A spin glass with local fields on the diamond lattice, repeating every 16 sites

The infinite diamond lattice has sites (0,0,0), (1,1,1), repeated with periods (2,2,0), (2,0,2) and (0,2,2), with metric R² = x² + y² + z². Spins σ = ±1 have H = −Σ J σσ′ − Σ η σ, with bonds on the pairs at R² = 3. The couplings have periods (4,4,0), (4,0,4) and (0,4,4). A cell's sites are a (0,0,0), b (2,2,0), c (1,1,1), d (3,3,1), e (2,0,2), f (0,2,2), g (4,2,2), h (2,4,2), i (3,1,3), j (1,3,3), k (5,3,3), l (3,5,3), m (2,2,4), n (4,4,4), o (3,3,5), p (5,5,5). Two letters name a bond, which may cross into the next cell. Unless listed, J = 1 and η = 0.

Sample 1: J = −1 on ad, bk, bl, ce, fj; η = −1 on d, g; η = 1 on o, p; η = 2 on i.
Sample 2: J = −1 on ei, hl; η = −1 on m; η = 1 on p; η = −2 on e.
Sample 3: J = −1 on ei, hp, jm; η = −1 on f; η = 1 on i, j; η = 2 on b, l.
Sample 4: J = −1 on bc, bk, cf, eo, mp; η = −1 on l; η = 1 on n; η = 2 on c, i.

Bound each sample's ground-state energy per cell, E₀, over all configurations of the infinite lattice.

Per cell, E = −S + 2W, where S is the sum of the strengths |J| and |η|, and W is that sum over the broken (positive) terms. A loop with a negative product of J, or a path [a…b] with a negative product of J and its two end fields, must break one of these terms. If such loops and paths are weighted so that those through each term add to at most its strength, their total weight is at most W. Those tried here repeat no letter, paths have at most 6 terms, and loops must close in the infinite lattice.

Sample 1 has S = 38. Its shortest candidates have 3 terms ([gi], [gp]), and the best weights give W ≥ 1. Breaking g in every cell (a single letter is a field) would pay for these, but gives [dhp] no break. Allowing up to 4, 5, 6 terms (5, 18, 68 candidates) gives 2, 2, 6.
The certificate puts weight 1 on [gi], bcfonk; 1/2 on [dhp], [dgp], aceomj, adhpmi, adblfj, bdgpnl, fjmpnl, [iaceo]. So E₀ ≥ −38 + 2·6 = −26.
Setting σ = −1 only on b, c, d, f breaks ac, dg, dh, fl, fo, g, so W = 6 and E₀ = −26. The shortest loops and paths proved 17% of W. A ground state can break terms with spare strength only at zero density, and here these are ei, ek, gk, hj, hl, im, mo, i, o.

Sample 2 has S = 36. Its shortest candidate has 3 terms ([mp]), and the best weights give W ≥ 1. Breaking mp in every cell would pay for it, but gives [eim] no break. Allowing up to 4, 5, 6 terms (2, 9, 23 candidates) gives 1, 2, 3.
The certificate puts weight 1 on [mp], adbkei, dgknlh. So E₀ ≥ −36 + 2·3 = −30.
Setting σ = −1 on the whole cell breaks ei, hl, p, so W = 3 and E₀ = −30. The shortest loops and paths proved 33% of W. Strength is spare on ac, aj, bc, bl, ce, cf, eo, fj, fl, fo, gi, gp, hj, hp, im, jm, mo, no, np, e.

Sample 3 has S = 39. Its shortest candidates have 3 terms ([fj], [fl]), and the best weights give W ≥ 1. Breaking f in every cell would pay for these, but gives [imj] no break. Allowing up to 4, 5, 6 terms (5, 15, 63 candidates) gives 2, 2, 4.
The certificate puts weight 1 on [fl], [imj], aieofj, bkgphl. So E₀ ≥ −39 + 2·4 = −31.
Setting σ = +1 on the whole cell breaks ei, hp, jm, f, so W = 4 and E₀ = −31. The shortest loops and paths proved 25% of W. Strength is spare on ac, ad, bc, bd, ce, cf, dg, dh, ek, gi, hj, kn, ln, mo, mp, no, np, b, l.

Sample 4 has S = 38. Its shortest candidate has 3 terms ([ln]), and the best weights give W ≥ 1. Breaking ln in every cell would pay for it, but gives [cfon] no break. Allowing up to 5, 6 terms (9, 53 candidates) gives 1, 6.
The certificate puts weight 1 on bkgphl, [cbdgi]; 1/2 on [ieon], [lfon], acfomi, aceomj, eimpnk, fjmpnl, [cfjai], [ceknl]. So E₀ ≥ −38 + 2·6 = −26.
Setting σ = +1 on the whole cell breaks bc, bk, cf, eo, mp, l, so W = 6 and E₀ = −26. The shortest loops and paths proved 17% of W. Strength is spare on ad, dh, hj.

All this took 0.4 s.